A correlation in the Blume–Capel model on the Lieb lattice

The infinite Lieb lattice has sites A, B and C in each cell (x,y). The bonds are A–B, A–B(−1,0), A–C, A–C(0,−1) and their translates, where a bare letter means cell 0. Each site has a spin σ = +1, 0 or −1. The Boltzmann weight has a factor (5/3)^(σᵢσⱼ) for each bond. Bound ⟨σᵢσⱼ⟩ on sites A and C(0,−1), averaged over the lattice's symmetries, in any periodic Gibbs state.

Bounds are rounded outwards (lower ones down, upper ones up), and the gaps between them come from the printed numbers.

Averaging over lattice symmetries and reversing all spins keeps a state Gibbs. In a Gibbs state any finite set of free sites has Boltzmann probabilities given its boundary (the Dobrushin–Lanford–Ruelle equations), but the boundary's distribution is unknown. So any quantity's average lies between its least and greatest conditional mean, and terms that average to zero by symmetry may be added to it first. The tables give these conditional means, with one boundary state for each distinct row of means, and in each ⟨X⟩ is the wanted average.

Let site 0 = B be free, with the boundary 1 = A, 2 = A(1,0). Take X = (σ₀σ₁ + σ₀σ₂)/2.
boundary | odds +:0:− | X
++ | 625:225:81 | 544/931
+0 | 25:15:9 | 8/49
+− | 1:1:1 | 0
X is least at +−, so ⟨X⟩ ≥ 0. X is greatest at ++, so ⟨X⟩ ≤ 544/931.

Let sites 0 = B(−1,0) and 1 = A be free, with the boundary 2 = A(−1,0), 3 = B, 4 = C, 5 = C(0,−1). Take X = σ₀σ₁, Y = (σ₀σ₂ + σ₁σ₃ + σ₁σ₄ + σ₁σ₅)/4 and V = σ₀σ₂. By symmetry ⟨X⟩ = ⟨Y⟩ and ⟨X⟩ = ⟨V⟩.
boundary | X | Y | V | X − (2/7)(X − Y) − (1/10)(X − V) | X + (1/3)(X − Y) + (2/5)(X − V)
++++ | 0.4852 | 0.7345 | 0.5314 | 0.561 | 0.384
+++0 | 0.42398 | 0.45154 | 0.49132 | 0.439 | 0.38786
+++− | 32/95 | 0.213 | 0.426 | 0.310 | 0.342
++0− | 0.2324 | 0.0837 | 0.3349 | 0.200 | 0.241
++−− | 0.135 | 0.117 | 0.234 | 0.140 | 0.101
+0−− | 0.0665 | 0.2984 | 0.1480 | 0.141 | −0.043
+−−− | 0.029 | 0.562 | 0.088 | 0.187 | −0.172
0+++ | 0.2745 | 0.5743 | 0 | 0.333 | 0.284
0++0 | 0.25260 | 0.29804 | 0 | 0.240 | 0.338
0++− | 0.2324 | 0.0837 | 0 | 0.167 | 0.375
0+0− | 32/143 | 0 | 0 | 688/5005 | 64/165
X − (2/7)(X − Y) − (1/10)(X − V) is least at 0+0−, so ⟨X⟩ ≥ 688/5005. X + (1/3)(X − Y) + (2/5)(X − V) is greatest at 0+0−, so ⟨X⟩ ≤ 64/165.

Let sites 0 = C(0,−1), 1 = B(−1,0) and 2 = A be free, with the boundary 3 = A(0,−1), 4 = A(−1,0), 5 = B, 6 = C. Take X = (σ₀σ₂ + σ₁σ₂)/2, Y = (σ₀σ₃ + σ₁σ₄ + σ₂σ₅ + σ₂σ₆)/4, V = (σ₀σ₄ + σ₁σ₃)/2 and W = (σ₃σ₅ + σ₄σ₆)/2. By symmetry ⟨X⟩ = ⟨Y⟩ and ⟨V⟩ = ⟨W⟩.
boundary | X | Y | V | W | X − (11/41)(X − Y) + (1/55)(V − W) | X − (1/10)(X − Y) + (3/14)(V − W)
++++ | 0.452 | 0.615 | 0.509 | 1 | 0.487 | 0.3631
+++0 | 0.374 | 0.356 | 0.452 | 1/2 | 0.368 | 0.362
+++− | 0.272 | 0.183 | 0.367 | 0 | 0.255 | 0.342
++0− | 0.1670 | 0.1648 | 0.2639 | −1/2 | 0.180 | 0.330
++−− | 0.086 | 0.310 | 0.169 | −1 | 0.167 | 0.359
+0++ | 0.3474 | 0.4579 | 0.1092 | 1/2 | 0.370 | 0.275
+0+0 | 0.294 | 0.216 | 0.071 | 1/2 | 0.265 | 0.194
+0+− | 0.234 | 0.084 | 0.018 | 1/2 | 0.185 | 0.116
+00+ | 0.294 | 0.216 | 0.071 | 0 | 0.274 | 0.301
+000 | 0.234 | 0.084 | 0.018 | 0 | 0.194 | 0.223
+00− | 0.186 | 0.118 | −0.039 | 0 | 0.167 | 0.171
+0−+ | 0.234 | 0.084 | 0.018 | −1/2 | 0.203 | 0.330
+0−0 | 0.186 | 0.118 | −0.039 | −1/2 | 0.176 | 0.278
+0−− | 0.159 | 0.303 | −0.087 | −1/2 | 0.205 | 0.262
+−++ | 0.2293 | 0.4522 | −0.2996 | 0 | 0.284 | 0.187
+−+0 | 0.2118 | 0.2361 | −0.3016 | 1/2 | 0.204 | 0.042
+−+− | 0.2043 | 0.1512 | −0.3025 | 1 | 0.1664 | −0.080
+−0+ | 0.212 | 0.236 | −0.302 | −1/2 | 0.222 | 0.257
+−00 | 0.2043 | 0.1512 | −0.3025 | 0 | 0.185 | 0.134
+−−+ | 0.2043 | 0.1512 | −0.3025 | −1 | 0.203 | 0.348
00++ | 0.257 | 0.304 | 0 | 0 | 0.270 | 0.262
00+0 | 0.238 | 0.086 | 0 | 0 | 0.197 | 0.223
00+− | 0.230 | 0 | 0 | 0 | 0.168 | 0.207
X − (11/41)(X − Y) + (1/55)(V − W) is least at +−+−, so ⟨X⟩ ≥ 0.1664. X − (1/10)(X − Y) + (3/14)(V − W) is greatest at ++++, so ⟨X⟩ ≤ 0.3631.

Using every such identity gives a linear program for the boundary states' probabilities. Each row below adds one set of free sites, which replaces any that it contains. Gaps are relative to |⟨σᵢσⱼ⟩|, which is 0.250 at the Monte Carlo estimate.
region added | unknowns | ⟨σᵢσⱼ⟩ ≥ | ⟨σᵢσⱼ⟩ ≤ | gap | time
each single site | 17 | 0.000 | 0.467 | 187% | 0.01 s
B(−1,0), A | 28 | 0.149 | 0.376 | 91% | 0.01 s
B(−1,0), A, B | 20 | 0.168 | 0.354 | 74% | 0.01 s
C(0,−1), B(−1,0), A | 45 | 0.198 | 0.325 | 51% | 0.03 s
C(0,−1), B(−1,0), A, B | 28 | 0.217 | 0.325 | 43% | 0.02 s
C(0,−1), B(−1,0), A, B, C | 13 | 0.220 | 0.325 | 42% | 0.01 s
C(0,−1), B(−1,0), A, B, C, A(0,1) | 205 | 0.232 | 0.277 | 18% | 2 s

In row 6, the range is [0.213, 0.351] from one region and its own symmetries alone, [0.220, 0.325] with identities between single sites and the same with those between pairs. The largest shifts, in total variation, that each neighbour alone can cause in a site's distribution sum to as much as 4×944/2793 ≈ 1.35, so Dobrushin's criterion does not apply. With the weight (5/3)^(σᵢσⱼ) changed to w^(σᵢσⱼ), row 6 gives [0.080, 0.086] at w = 6/5, [0.127, 0.147] at w = 4/3, [0.355, 0.724] at w = 5/2 and [0.439, 0.923] at w = 4.